Testing six moments of three qubits

X, Y, Z are Pauli matrices. Does any state have these means?
  (a) ⟨X₁⟩ = −0.8, ⟨X₂X₃⟩ = 0.1, ⟨Z₁X₂⟩ = 0.7, ⟨Z₁X₃⟩ = 0.1, ⟨X₁X₂X₃⟩ = −0.5, ⟨Z₁Z₂Z₃⟩ = 0.1
  (b) ⟨X₁⟩ = 0.4, ⟨X₂X₃⟩ = 0.8, ⟨Z₁X₂⟩ = 0.6, ⟨Z₁X₃⟩ = 0.9, ⟨X₁X₂X₃⟩ = 0.4, ⟨Z₁Z₂Z₃⟩ = 0.4
  (c) ⟨X₁⟩ = −0.9, ⟨X₂X₃⟩ = −0.2, ⟨Z₁X₂⟩ = −0.4, ⟨Z₁X₃⟩ = 0.5, ⟨X₁X₂X₃⟩ = 0, ⟨Z₁Z₂Z₃⟩ = −0.7
  (d) ⟨X₁⟩ = 0.9, ⟨X₂X₃⟩ = 0.8, ⟨Z₁X₂⟩ = 0.7, ⟨Z₁X₃⟩ = 0.1, ⟨X₁X₂X₃⟩ = 0.6, ⟨Z₁Z₂Z₃⟩ = 0.1

(a) For A = x₁·Z₂ + x₂·Z₁Z₃ + x₃·X₂Z₃ + x₄·iY₃ + x₅·iX₁Y₃ with real x, every state has ⟨A†A⟩ = xᵀMx ≥ 0. Here Mᵢⱼ is the real part of ⟨Oᵢ†Oⱼ⟩, for the operators O in A:
  M₁₁ = 1; M₁₂ = ⟨Z₁Z₂Z₃⟩; M₁₃ = 0; M₁₄ = 0; M₁₅ = 0
  M₂₂ = 1; M₂₃ = ⟨Z₁X₂⟩; M₂₄ = ⟨Z₁X₃⟩; M₂₅ = 0
  M₃₃ = 1; M₃₄ = ⟨X₂X₃⟩; M₃₅ = ⟨X₁X₂X₃⟩
  M₄₄ = 1; M₄₅ = ⟨X₁⟩
  M₅₅ = 1
With the given numbers, M = [[1, 0.1, 0, 0, 0], [0.1, 1, 0.7, 0.1, 0], [0, 0.7, 1, 0.1, −0.5], [0, 0.1, 0.1, 1, −0.8], [0, 0, −0.5, −0.8, 1]]. No principal 2 × 2 minor is negative. Completing squares,
  10xᵀMx = (1/10)(10x₁ + x₂)² + (1/10)(−5x₃ − 8x₄ + 10x₅)² + (1/30)(14x₂ + 15x₃ − 6x₄)² + (1/60)(19x₂ + 12x₄)² − (53/20)x₂².

The squared forms are independent, so a negative coefficient makes xᵀMx negative for some x, and no state has these means. For example, A = 2Z₁Z₃ − 3X₂Z₃ − 2iY₃ − 3iX₁Y₃ demands 26 − 12⟨Z₁X₂⟩ − 8⟨Z₁X₃⟩ + 12⟨X₂X₃⟩ + 18⟨X₁X₂X₃⟩ + 12⟨X₁⟩ ≥ 0, but 26 − 12·0.7 − 8·0.1 + 12·0.1 + 18·(−0.5) + 12·(−0.8) = −0.6.

(b) With the given numbers, M = [[1, 0.4, 0, 0, 0], [0.4, 1, 0.6, 0.9, 0], [0, 0.6, 1, 0.8, 0.4], [0, 0.9, 0.8, 1, 0.4], [0, 0, 0.4, 0.4, 1]]. Completing squares,
  10xᵀMx = (2/5)(5x₁ + 2x₂)² + (2/5)(2x₃ + 2x₄ + 5x₅)² + (3/70)(14x₂ + 10x₃ + 15x₄)² + (1/5040)(144x₃ − x₄)² − (179/144)x₄².

No state has these means: A = Z₂ − 2Z₁Z₃ + 2iY₃ − iX₁Y₃ demands 10 − 4⟨Z₁Z₂Z₃⟩ − 8⟨Z₁X₃⟩ − 4⟨X₁⟩ ≥ 0, but 10 − 4·0.4 − 8·0.9 − 4·0.4 = −0.4.

(c) With the given numbers, M = [[1, −0.7, 0, 0, 0], [−0.7, 1, −0.4, 0.5, 0], [0, −0.4, 1, −0.2, 0], [0, 0.5, −0.2, 1, −0.9], [0, 0, 0, −0.9, 1]]. Completing squares,
  10xᵀMx = (1/10)(10x₁ − 7x₂)² + (1/10)(−9x₄ + 10x₅)² + (2/5)(−2x₂ + 5x₃ − x₄)² + (7/50)(5x₂ + 6x₄)² − (177/50)x₄².

No state has these means: A = Z₂ + Z₁Z₃ − iY₃ − iX₁Y₃ demands 4 + 2⟨Z₁Z₂Z₃⟩ − 2⟨Z₁X₃⟩ + 2⟨X₁⟩ ≥ 0, but 4 + 2·(−0.7) − 2·0.5 + 2·(−0.9) = −0.2.

(d) With the given numbers, M = [[1, 0.1, 0, 0, 0], [0.1, 1, 0.7, 0.1, 0], [0, 0.7, 1, 0.8, 0.6], [0, 0.1, 0.8, 1, 0.9], [0, 0, 0.6, 0.9, 1]]. Completing squares,
  10xᵀMx = (1/10)(10x₁ + x₂)² + (1/10)(6x₃ + 9x₄ + 10x₅)² + (1/190)(10x₂ + 26x₃ + 19x₄)² + (1/1026)(107x₂ + 54x₃)² − (241/135)x₂².

No state has these means: A = 2Z₁Z₃ − 3X₂Z₃ + 3iY₃ − iX₁Y₃ demands 23 − 12⟨Z₁X₂⟩ + 12⟨Z₁X₃⟩ − 18⟨X₂X₃⟩ + 6⟨X₁X₂X₃⟩ − 6⟨X₁⟩ ≥ 0, but 23 − 12·0.7 + 12·0.1 − 18·0.8 + 6·0.6 − 6·0.9 = −0.4.